Rabi model with a Stark term and a Kerr term: which of two sectors lies lower

A doublet (σz = ±1, σ₊ = σ₋† = |↑⟩⟨↓|) couples to an untruncated oscillator a. In units of a's quantum,
H = a†a + 1.5σz + 0.1σz a†a + 0.25a†²a² + 1.5(a + a†)(σ₊ + σ₋).
E₁ is the lowest energy among the states that H connects to |0,↓⟩ (no quanta), and E₂ the same for |0,↑⟩. Enclose E₂ − E₁.

Bounds are rounded outwards (lower ones down, upper ones up), and pivots are rounded down. Gaps come from the printed numbers.

First sector. aσ₊ annihilates |0,↓⟩, and a†σ₊ and a†σ₋ alternately generate |0,↓⟩, |1,↑⟩, |2,↓⟩, |3,↑⟩, |4,↓⟩, …. In this chain d(n) = ⟨n|H|n⟩ and β(n) = ⟨n−1|H|n⟩², counting sites from 0.
|2j,↓⟩: d(2j) = 2j − 1.5 − 0.1(2j) + 0.25(2j)(2j−1) = j² + 1.3j − 1.5, β(2j) = 2.25(2j).
|2j+1,↑⟩: d(2j+1) = (2j+1) + 1.5 + 0.1(2j+1) + 0.25(2j+1)(2j) = j² + 2.7j + 2.6, β(2j+1) = 2.25(2j+1).
Thus d = −1.5, 2.6, 0.8, 6.3, 5.1, 12, 11.4, 19.7, … and β = 0, 2.25, 4.5, 6.75, 9, 11.25, 13.5, 15.75, ….

Second sector. aσ₋ annihilates |0,↑⟩, and a†σ₋ and a†σ₊ alternately generate |0,↑⟩, |1,↓⟩, |2,↑⟩, |3,↓⟩, |4,↑⟩, ….
|2j,↑⟩: d(2j) = 2j + 1.5 + 0.1(2j) + 0.25(2j)(2j−1) = j² + 1.7j + 1.5, β(2j) = 2.25(2j).
|2j+1,↓⟩: d(2j+1) = (2j+1) − 1.5 − 0.1(2j+1) + 0.25(2j+1)(2j) = j² + 2.3j − 0.6, β(2j+1) = 2.25(2j+1).
Thus d = 1.5, −0.6, 4.2, 2.7, 8.9, 8, 15.6, 15.3, … and β = 0, 2.25, 4.5, 6.75, 9, 11.25, 13.5, 15.75, ….

In the first sector, ψ = (50, −27, 26, −9, 4, −1) has Σψ² = 4003 and Σdψ² = −3750 + 1895.4 + 540.8 + 510.3 + 81.6 + 12 = −709.9, and the links subtract 2(1350√2.25 + 702√4.5 + 234√6.75 + 36√9 + 4√11.25) ≥ 8487, so ⟨H⟩ ≤ (−709.9 − 8487)/4003 ≤ −2.297. For any weight q > 0, a link can lower the energy by at most qψ(n)² + (β/q)ψ(n−1)², by a completed square. So H ≥ diag R, with R(n) = d(n) − q(n) − β(n+1)/q(n+1) and q(0) = 0. In the second sector, q(2j) = 1.5(2j) and q(2j+1) = 1.5(2j+1) give
R(2j) = j² + 1.7j + 1.5 − 1.5(2j) − 1.5 = j² − 1.3j,
R(2j+1) = j² + 2.3j − 0.6 − 1.5(2j+1) − 1.5 = j² − 0.7j − 3.6.
Beyond site 5, R(n) ≥ R(7) = 3.3 ≥ x = −2.177, so there the pivots of H − x, eliminated inwards by p(n) = d(n) − x − β(n+1)/p(n+1), are at least q(n). From q(6) = 9, rounding down:
p(5): 10.177 − 13.5/9 → 8.677
p(4): 11.077 − 11.25/8.677 → 9.78
p(3): 4.877 − 9/9.78 → 3.956
p(2): 6.377 − 6.75/3.956 → 4.67
p(1): 1.577 − 4.5/4.67 → 0.613
p(0): 3.677 − 2.25/0.613 → 0.006
All are positive, so E₂ ≥ −2.177 > −2.297 ≥ E₁.

Conversely, for E₂, ψ = (20, −50, 23, −15, 4, −1) has Σψ² = 3671 and Σdψ² = 600 − 1500 + 2221.8 + 607.5 + 142.4 + 8 = 2079.7, and the links subtract 2(1000√2.25 + 1150√4.5 + 345√6.75 + 60√9 + 4√11.25) ≥ 10058.5, so ⟨H⟩ ≤ (2079.7 − 10058.5)/3671 ≤ −2.173. For E₁, q(2j) = 1.5(2j) and q(2j+1) = 2(2j+1) give
R(2j) = j² + 1.3j − 1.5 − 1.5(2j) − 1.125 = j² − 1.7j − 2.625,
R(2j+1) = j² + 2.7j + 2.6 − 2(2j+1) − 1.5 = j² − 1.3j − 0.9.
Beyond site 5, R(n) ≥ R(6) = 1.275 ≥ x = −2.3, and from q(6) = 9:
p(5): 14.3 − 13.5/9 → 12.8
p(4): 7.4 − 11.25/12.8 → 6.521
p(3): 8.6 − 9/6.521 → 7.219
p(2): 3.1 − 6.75/7.219 → 2.164
p(1): 4.9 − 4.5/2.164 → 2.82
p(0): 0.8 − 2.25/2.82 → 0.002
Hence 0.12 ≤ E₂ − E₁ ≤ −2.173 + 2.3 = 0.127.

With more digits, and the two gaps' sum relative to the splitting of about 0.123:
last site kept | E₁ | E₂ | both gaps/splitting | decided | time
1 | [−3.33, −1.99] | [−3.30, −1.38] | 27 | no | 7 ms
2 | [−2.34, −2.18] | [−3.30, −1.97] | 12 | no | 9 ms
4 | [−2.2997, −2.2948] | [−2.1771, −2.1694] | 0.10 | yes | 7 ms
5 | [−2.29840, −2.29796] | [−2.1759, −2.1747] | 0.013 | yes | 9 ms
7 | [−2.2982531, −2.2982517] | [−2.1752944, −2.1752914] | 3.6e-5 | yes | 8 ms
So 0.1229573 ≤ E₂ − E₁ ≤ 0.1229617 from the last row, against 0.9 without the coupling. The last row's upper states have ⟨a†a⟩ ≈ 0.604 and ⟨σz⟩ ≈ −0.601, against ⟨a†a⟩ ≈ 1.17 and ⟨σz⟩ ≈ −0.482 (uncertified).

With the couplings scaled by λ:
λ | E₂ − E₁
0.25 | [0.813, 0.814]
0.5 | [0.594, 0.595]
0.75 | [0.331, 0.332]
1 | [0.122, 0.123]
1.25 | [0.0225, 0.0226]
1.5 | [−0.00479, −0.00478]
2 | [−0.00391, −0.00390]
Both levels are continuous in λ, so they cross between λ = 1.25 and 1.5.